A lower bound worked in full for 1,2-difluoroethane (FCH₂CH₂F), (4e, 4o)

The model geometry is C2h, with these bond lengths in Å: C1–F1, C2–F2 1.37; C1–C2 1.53; C1–H1, C1–H2, C2–H3, C2–H4 1.09. Angles: F1–C1–C2 109°, H1–C1–C2 111°. Dihedrals: H1–C1–C2–F2 −62°, F1–C1–C2–F2 180°. H is the Coulomb Hamiltonian of 4 electrons in the 4 natural orbitals of a ¹Ag CASSCF/def2-SVP solution, with 15 inner orbitals (6 ag, 2 bg, 2 au, 5 bu) kept full.

Orbitals (C2h labels; main atomic weights):
1 (bu): σ(C–F); F 2p 67%, C 2p 25%
2 (ag): σ(C–F); F 2p 71%, C 2p 22%
3 (bu): σ*(C–F); C 2p 43%, F 2p 23%, non-valence 11%
4 (ag): σ*(C–F); C 2p 48%, F 2p 19%, non-valence 12%

With E_pq = Σ_σ a†_pσ a_qσ, and leaving out the constant energy of the nuclei and inner orbitals, H = Σ h_pq E_pq + ½ Σ (pq|rs)(E_pq E_rs − δ_qr E_ps). The integrals below, rounded to whole millihartrees (mEh), define this finite model, whose lower bounds say nothing about the continuum. Those not related to them by permutation symmetry are zero.
h₁₁ = −2100, h₂₂ = −2056, h₃₃ = −1104, h₄₄ = −950, h₁₃ = 93, h₂₄ = −114
(11|11) = 502, (22|22) = 516, (33|33) = 533, (44|44) = 533, (11|22) = 508, (11|33) = 502, (11|44) = 499, (22|33) = 505, (22|44) = 502, (33|44) = 531
(12|12) = 312, (13|13) = 118, (14|14) = 107, (23|23) = 121, (24|24) = 115, (34|34) = 296
(11|13) = −55, (11|24) = 55, (12|14) = 69, (12|23) = −106, (12|34) = −287, (13|22) = −69, (13|24) = −116, (13|33) = −36, (13|44) = −26, (14|23) = −112, (14|34) = −43, (22|24) = 67, (23|34) = 79, (24|33) = 39, (24|44) = 27

Enclose its lowest singlet energy E by a trial state and a certificate short enough to check.

Energy bounds are rounded outwards (lower ones down, upper ones up), and floors on eigenvalues and the certificate's constant are rounded down. Gaps come from the printed energies.

The determinant Φ with occupations |2200⟩ has E₀ = 2h₁₁ + 2h₂₂ + (11|11) + (22|22) + 4(11|22) − 2(12|12) = −5886. These orthogonal functions have its spin:
E₃₂²Φ/2, with coupling to Φ (23|23) = 121, lies −2h₂₂ + 2h₃₃ − (22|22) + (33|33) − 4(11|22) + 4(11|33) + 2(12|12) − 2(13|13) = 2285 above it
E₃₁E₄₂Φ, with squared norm 4 and coupling to Φ 4(13|24) − 2(14|23) = −240
E₄₁²Φ/2, with coupling to Φ (14|14) = 107
E₃₁²Φ/2, with coupling to Φ (13|13) = 118
E₄₂²Φ/2, with coupling to Φ (24|24) = 115
On Φ and these, H − E₀ has the lower triangle [0; 121, 2285; −240, 798, 10152; 107, 0, 798, 2701; 118, 312, 110, 296, 2393; 115, 296, 110, 312, 0, 2603]. The coefficients 1, −0.05, 0.03, −0.04, −0.04, −0.03 give E ≤ −5886 − 26.9968/1.0102 ≤ −5912.72. Full CI, which is numerically exact, gives E ≤ −5933.951, so the correlation energy E₀ − E is 47.951 mEh.

On 4 electrons, H is a sum over pairs of K = (h + h′)/3 + v, where h and h′ act on the pair's two electrons and v is their repulsion. A singlet has on average 3 singlet and 3 triplet pairs. Each costs at least K's lowest eigenvalue for its spin (the D condition). The normalized pair 11 has 2×(−2100)/3 + 502 = −898.0, and 12 has (−2100 − 2056)/3 + 508 ± 312. Here are K's blocks, as rounded lower triangles, each with a floor on its eigenvalues that was proved by exact elimination.
Singlet 11, 13, 22, 24, 33, 44: [−898.0; −33.9, −448.0; 312.0, −149.9, −854.7; 97.6, −399.0, 41.0, −385.0; 118.0, −7.1, 121.0, 111.7, −203.0; 107.0, −60.8, 115.0, −15.6, 296.0, −100.3] ≥ −1209.0
Singlet 12, 14, 23, 34: [−565.3; 86.0, −410.7; −144.0, −403.0, −427.3; −228.0, −38.0, 80.0, 142.3] ≥ −830.1
Triplet 12, 14, 23, 34: [−1189.3; −52.0, −624.7; −68.0, −171.0, −669.3; −4.0, 48.0, 78.0, −449.7] ≥ −1208.5
Triplet 13, 24: [−684.0; −175.0, −615.0] ≥ −827.9
So E ≥ −3×1209.0 − 3×1208.5 = −7252.5, a gap of 2750% of the correlation energy.

Holes give the Q condition. The full shell has the Fock elements F₁₁ = −2100 + 502 + 2×508 − 312 + 2×502 − 118 + 2×499 − 107 = 883, F₂₂ = −2056 + 516 + 2×508 − 312 + 2×505 − 121 + 2×502 − 115 = 942, F₃₃ = −1104 + 533 + 2×502 − 118 + 2×505 − 121 + 2×531 − 296 = 1970, F₄₄ = −950 + 533 + 2×499 − 107 + 2×502 − 115 + 2×531 − 296 = 2129, F₁₃ = −39 and F₂₄ = 20, and the energy tr(h + F) = −286. Its 4 holes have −F for h and the same repulsion, and form 3 singlet and 3 triplet pairs.
Singlet 11, 13, 22, 24, 33, 44: [−86.7; −59.4, −331.0; 312.0, −149.9, −112.0; 97.6, −399.0, 85.3, −406.7; 118.0, −32.5, 121.0, 111.7, −780.3; 107.0, −60.8, 115.0, 28.8, 296.0, −886.3] ≥ −1142.3
Singlet 12, 14, 23, 34: [211.7; 117.3, −398.0; −162.0, −403.0, −344.7; −228.0, −56.0, 111.3, −539.3] ≥ −780.9
Triplet 12, 14, 23, 34: [−412.3; −20.7, −612.0; −50.0, −171.0, −586.7; −4.0, 30.0, 46.7, −1131.3] ≥ −1139.5
Triplet 13, 24: [−567.0; −175.0, −636.7] ≥ −780.3
So E ≥ −286 − 3×1142.3 − 3×1139.5 = −7131.4, a gap of 2497%.

Subtracting squares first does better. Let γ_pq = ⟨E_pq⟩ and Γ_pq,rs = Σ_στ ⟨a†_pσ a†_qτ a_sτ a_rσ⟩ = Γ_qp,sr = Γ_rs,pq in a real state, so that ⟨H⟩ = Σ h_pq γ_pq + ½ Σ (pr|qs) Γ_pq,rs. ‖B‖² is ⟨B†B⟩ summed over any spin components, P†_pq = a†_p↑a†_q↓ + a†_q↑a†_p↓ (one term if p = q), and σ_pq = a†_p σ a_q with Pauli's matrices.
s₁ = ‖P†₁₂ − 0.82P†₂₃ + 0.6P†₁₄ − 0.11P†₃₄‖² = 4.089 − 1.36γ₁₁ − 1.6724γ₂₂ − 0.6845γ₃₃ − 0.3721γ₄₄ + 1.772γ₁₃ − 1.3804γ₂₄ + Γ₁₂,₁₂ + Γ₁₂,₂₁ + 0.36Γ₁₄,₁₄ + 0.36Γ₁₄,₄₁ + 0.6724Γ₂₃,₂₃ + 0.6724Γ₂₃,₃₂ + 0.0121Γ₃₄,₃₄ + 0.0121Γ₃₄,₄₃ + 1.2Γ₁₂,₁₄ − 1.64Γ₁₂,₂₃ − 1.64Γ₁₂,₃₂ − 0.22Γ₁₂,₃₄ + 1.2Γ₁₂,₄₁ − 0.22Γ₁₂,₄₃ − 0.984Γ₁₄,₂₃ − 0.984Γ₁₄,₃₂ − 0.132Γ₁₄,₃₄ − 0.132Γ₁₄,₄₃ + 0.1804Γ₂₃,₃₄ + 0.1804Γ₂₃,₄₃
s₂ = ‖P†₂₂ + 0.93P†₁₁ + 0.11P†₃₃ + 0.1P†₄₄‖² = 1.887 − 0.8649γ₁₁ − γ₂₂ − 0.0121γ₃₃ − 0.01γ₄₄ + 0.43245Γ₁₁,₁₁ + 0.5Γ₂₂,₂₂ + 0.00605Γ₃₃,₃₃ + 0.005Γ₄₄,₄₄ + 0.93Γ₁₁,₂₂ + 0.1023Γ₁₁,₃₃ + 0.093Γ₁₁,₄₄ + 0.11Γ₂₂,₃₃ + 0.1Γ₂₂,₄₄ + 0.011Γ₃₃,₄₄
s₃ = ‖P†₁₂ + 0.77P†₂₃ − 0.63P†₁₄ − 0.1P†₃₄‖² = 3.9996 − 1.3969γ₁₁ − 1.5929γ₂₂ − 0.6029γ₃₃ − 0.4069γ₄₄ − 1.666γ₁₃ + 1.414γ₂₄ + Γ₁₂,₁₂ + Γ₁₂,₂₁ + 0.3969Γ₁₄,₁₄ + 0.3969Γ₁₄,₄₁ + 0.5929Γ₂₃,₂₃ + 0.5929Γ₂₃,₃₂ + 0.01Γ₃₄,₃₄ + 0.01Γ₃₄,₄₃ − 1.26Γ₁₂,₁₄ + 1.54Γ₁₂,₂₃ + 1.54Γ₁₂,₃₂ − 0.2Γ₁₂,₃₄ − 1.26Γ₁₂,₄₁ − 0.2Γ₁₂,₄₃ − 0.9702Γ₁₄,₂₃ − 0.9702Γ₁₄,₃₂ + 0.126Γ₁₄,₃₄ + 0.126Γ₁₄,₄₃ − 0.154Γ₂₃,₃₄ − 0.154Γ₂₃,₄₃
s₄ = ‖P†₁₃ − 0.74P†₂₄ − 0.63P†₁₁ − 0.05P†₃₃‖² = 3.4946 − 1.3969γ₁₁ − 0.5476γ₂₂ − 1.0025γ₃₃ − 0.5476γ₄₄ + 1.36γ₁₃ + 0.19845Γ₁₁,₁₁ + Γ₁₃,₁₃ + Γ₁₃,₃₁ + 0.5476Γ₂₄,₂₄ + 0.5476Γ₂₄,₄₂ + 0.00125Γ₃₃,₃₃ − 1.26Γ₁₁,₁₃ + 0.9324Γ₁₁,₂₄ + 0.0315Γ₁₁,₃₃ − 1.48Γ₁₃,₂₄ − 0.1Γ₁₃,₃₃ − 1.48Γ₁₃,₄₂ + 0.074Γ₂₄,₃₃
s₅ = ‖P†₁₃ − 0.76P†₂₄ − 0.63P†₂₂ − 0.05P†₄₄‖² = 3.5546 − γ₁₁ − 0.9745γ₂₂ − γ₃₃ − 0.5801γ₄₄ − 1.0336γ₂₄ + Γ₁₃,₁₃ + Γ₁₃,₃₁ + 0.19845Γ₂₂,₂₂ + 0.5776Γ₂₄,₂₄ + 0.5776Γ₂₄,₄₂ + 0.00125Γ₄₄,₄₄ − 1.26Γ₁₃,₂₂ − 1.52Γ₁₃,₂₄ − 1.52Γ₁₃,₄₂ − 0.1Γ₁₃,₄₄ + 0.9576Γ₂₂,₂₄ + 0.0315Γ₂₂,₄₄ + 0.076Γ₂₄,₄₄
s₆ = ‖σ₁₃ − 0.9σ₂₄ + 0.1σ₄₂ − 0.1σ₃₁‖² = 0.03γ₁₁ + 0.03γ₂₂ + 3γ₃₃ + 2.43γ₄₄ − 2.02Γ₁₃,₁₃ − 1.01Γ₁₃,₃₁ − 1.64Γ₂₄,₂₄ − 0.82Γ₂₄,₄₂ + 0.6Γ₁₁,₃₃ − 0.38Γ₁₂,₃₄ − 0.76Γ₁₂,₄₃ + 3.64Γ₁₄,₂₃ + 1.82Γ₁₄,₃₂ + 0.54Γ₂₂,₄₄
s₇ = ‖σ₁₄ − 0.98σ₂₃ + 0.12σ₃₂ − 0.1σ₄₁‖² = 0.03γ₁₁ + 0.0432γ₂₂ + 2.8812γ₃₃ + 3γ₄₄ − 2.02Γ₁₄,₁₄ − 1.01Γ₁₄,₄₁ − 1.9496Γ₂₃,₂₃ − 0.9748Γ₂₃,₃₂ + 0.6Γ₁₁,₄₄ − 0.872Γ₁₂,₃₄ − 0.436Γ₁₂,₄₃ + 3.968Γ₁₃,₂₄ + 1.984Γ₁₃,₄₂ + 0.7056Γ₂₂,₃₃
s₈ = ‖E₂₄ − 0.11E₃₁‖² = 0.0121γ₁₁ + γ₄₄ + 0.0121Γ₁₃,₃₁ + Γ₂₄,₄₂ − 0.22Γ₁₂,₃₄
s₉ = ‖P†₁₄ + 0.77P†₂₃ + 0.03P†₁₂‖² = 3.1876 − 1.0009γ₁₁ − 0.5938γ₂₂ − 0.5929γ₃₃ − γ₄₄ − 0.0462γ₁₃ − 0.06γ₂₄ + 0.0009Γ₁₂,₁₂ + 0.0009Γ₁₂,₂₁ + Γ₁₄,₁₄ + Γ₁₄,₄₁ + 0.5929Γ₂₃,₂₃ + 0.5929Γ₂₃,₃₂ + 0.06Γ₁₂,₁₄ + 0.0462Γ₁₂,₂₃ + 0.0462Γ₁₂,₃₂ + 0.06Γ₁₂,₄₁ + 1.54Γ₁₄,₂₃ + 1.54Γ₁₄,₃₂

In ⟨H⟩ − 227s₁ − 331s₂ − 111s₃ − 135s₄ − 160s₅ − 72.5s₆ − 68.4s₇ − 27s₈ − s₉, these coefficients change:
constant: −4.089×227 − 1.887×331 − 3.9996×111 − 3.4946×135 − 3.5546×160 − 3.1876×1 ≥ −3040.46
γ₁₁: −2100 + 1.36×227 + 0.8649×331 + 1.3969×111 + 1.3969×135 + 160 − 0.03×72.5 − 0.03×68.4 − 0.0121×27 + 1.0009×1 ≈ −1004.91
γ₂₂: −2056 + 1.6724×227 + 331 + 1.5929×111 + 0.5476×135 + 0.9745×160 − 0.03×72.5 − 0.0432×68.4 + 0.5938×1 ≈ −943.24
γ₃₃: −1104 + 0.6845×227 + 0.0121×331 + 0.6029×111 + 1.0025×135 + 160 − 3×72.5 − 2.8812×68.4 + 0.5929×1 ≈ −996.34
γ₄₄: −950 + 0.3721×227 + 0.01×331 + 0.4069×111 + 0.5476×135 + 0.5801×160 − 2.43×72.5 − 3×68.4 − 27 + 1 ≈ −1057.69
γ₁₃: 186 − 1.772×227 + 1.666×111 − 1.36×135 + 0.0462×1 ≈ −214.87
γ₂₄: −228 + 1.3804×227 − 1.414×111 + 1.0336×160 + 0.06×1 ≈ 93.83
Γ₁₁,₁₁: 251 − 0.43245×331 − 0.19845×135 ≈ 81.07
Γ₁₂,₁₂: 508 − 227 − 111 − 0.0009×1 ≈ 170
Γ₁₂,₂₁: 312 − 227 − 111 − 0.0009×1 ≈ −26
Γ₁₃,₁₃: 502 − 135 − 160 + 2.02×72.5 = 353.45
Γ₁₃,₃₁: 118 − 135 − 160 + 1.01×72.5 − 0.0121×27 ≈ −104.1
Γ₁₄,₁₄: 499 − 0.36×227 − 0.3969×111 + 2.02×68.4 − 1 ≈ 510.39
Γ₁₄,₄₁: 107 − 0.36×227 − 0.3969×111 + 1.01×68.4 − 1 ≈ 49.31
Γ₂₂,₂₂: 258 − 0.5×331 − 0.19845×160 ≈ 60.75
Γ₂₃,₂₃: 505 − 0.6724×227 − 0.5929×111 + 1.9496×68.4 − 0.5929×1 ≈ 419.31
Γ₂₃,₃₂: 121 − 0.6724×227 − 0.5929×111 + 0.9748×68.4 − 0.5929×1 ≈ −31.36
Γ₂₄,₂₄: 502 − 0.5476×135 − 0.5776×160 + 1.64×72.5 ≈ 454.56
Γ₂₄,₄₂: 115 − 0.5476×135 − 0.5776×160 + 0.82×72.5 − 27 ≈ −18.89
Γ₃₃,₃₃: 266.5 − 0.00605×331 − 0.00125×135 ≈ 264.33
Γ₃₄,₃₄: 531 − 0.0121×227 − 0.01×111 ≈ 527.14
Γ₃₄,₄₃: 296 − 0.0121×227 − 0.01×111 ≈ 292.14
Γ₄₄,₄₄: 266.5 − 0.005×331 − 0.00125×160 ≈ 264.65
Γ₁₁,₁₃: −110 + 1.26×135 = 60.1
Γ₁₁,₂₂: 312 − 0.93×331 = 4.17
Γ₁₁,₂₄: 138 − 0.9324×135 ≈ 12.13
Γ₁₁,₃₃: 118 − 0.1023×331 − 0.0315×135 − 0.6×72.5 ≈ 36.39
Γ₁₁,₄₄: 107 − 0.093×331 − 0.6×68.4 ≈ 35.18
Γ₁₂,₁₄: 110 − 1.2×227 + 1.26×111 − 0.06×1 = −22.6
Γ₁₂,₂₃: −212 + 1.64×227 − 1.54×111 − 0.0462×1 ≈ −10.71
Γ₁₂,₃₂: −138 + 1.64×227 − 1.54×111 − 0.0462×1 ≈ 63.29
Γ₁₂,₃₄: −232 + 0.22×227 + 0.2×111 + 0.38×72.5 + 0.872×68.4 + 0.22×27 ≈ −66.73
Γ₁₂,₄₁: 138 − 1.2×227 + 1.26×111 − 0.06×1 = 5.4
Γ₁₂,₄₃: −224 + 0.22×227 + 0.2×111 + 0.76×72.5 + 0.436×68.4 ≈ −66.94
Γ₁₃,₂₂: −212 + 1.26×160 = −10.4
Γ₁₃,₂₄: −574 + 1.48×135 + 1.52×160 − 3.968×68.4 ≈ −402.41
Γ₁₃,₃₃: −72 + 0.1×135 = −58.5
Γ₁₃,₄₂: −224 + 1.48×135 + 1.52×160 − 1.984×68.4 ≈ 83.29
Γ₁₃,₄₄: −86 + 0.1×160 = −70
Γ₁₄,₂₃: −574 + 0.984×227 + 0.9702×111 − 3.64×72.5 − 1.54×1 ≈ −508.38
Γ₁₄,₃₂: −232 + 0.984×227 + 0.9702×111 − 1.82×72.5 − 1.54×1 ≈ −34.43
Γ₁₄,₃₄: −52 + 0.132×227 − 0.126×111 ≈ −36.02
Γ₁₄,₄₃: −86 + 0.132×227 − 0.126×111 ≈ −70.02
Γ₂₂,₂₄: 134 − 0.9576×160 ≈ −19.22
Γ₂₂,₃₃: 121 − 0.11×331 − 0.7056×68.4 ≈ 36.33
Γ₂₂,₄₄: 115 − 0.1×331 − 0.0315×160 − 0.54×72.5 = 37.71
Γ₂₃,₃₄: 158 − 0.1804×227 + 0.154×111 ≈ 134.14
Γ₂₃,₄₃: 78 − 0.1804×227 + 0.154×111 ≈ 54.14
Γ₂₄,₃₃: 158 − 0.074×135 = 148.01
Γ₂₄,₄₄: 54 − 0.076×160 = 41.84
Γ₃₃,₄₄: 296 − 0.011×331 ≈ 292.36
Sharing each, unrounded, among its equal moments gives new integrals, and a new K.
Singlet 11, 13, 22, 24, 33, 44: [−507.81; −8.15, −417.73; 4.17, −7.35, −507.33; 8.57, −159.56, 8.53, −231.31; 36.39, −92.01, 36.33, 104.66, −135.57; 35.18, −49.50, 37.71, 51.70, 292.36, −175.84] ≥ −512.32
Singlet 12, 14, 23, 34: [−505.39; 7.04, −127.83; −9.52, −271.40, −258.58; −66.83, −88.83, 109.78, 134.61] ≥ −512.31
Triplet 12, 14, 23, 34: [−453.39; 1.64, −226.45; −1.19, −236.98, −195.85; 0.11, −18.81, 24.36, −449.68] ≥ −453.44
Triplet 13, 24: [−209.53; −242.85, −193.53] ≥ −444.52
So E ≥ −3040.46 − 3×512.32 − 3×453.44 = −5937.74, a gap of 7.9%, and with the short trial state −5937.74 ≤ E ≤ −5912.72.

What each square buys, with the weights optimized afresh each time:
square | E ≥ with those up to it | E ≥ with all but it
s₁ | −6666 | −6551
s₂ | −6228 | −6541
s₃ | −6102.3 | −6162
s₄ | −6029.6 | −6018.1
s₅ | −5957.5 | −6017.4
s₆ | −5954.0 | −5952.7
s₇ | −5937.2 | −5953.0
s₈ | −5936.4 | −5937.2
s₉ | −5936.4 | −5936.4

A semidefinite program over all squares of aa, a†a† and a†a (DQG) certifies −5933.963 (a gap of 0.025%, in 0.06 s). Adding T1 and T2′, the sums of two squares of cubic operators whose three-electron terms cancel, gives −5933.952 (exact but for rounding).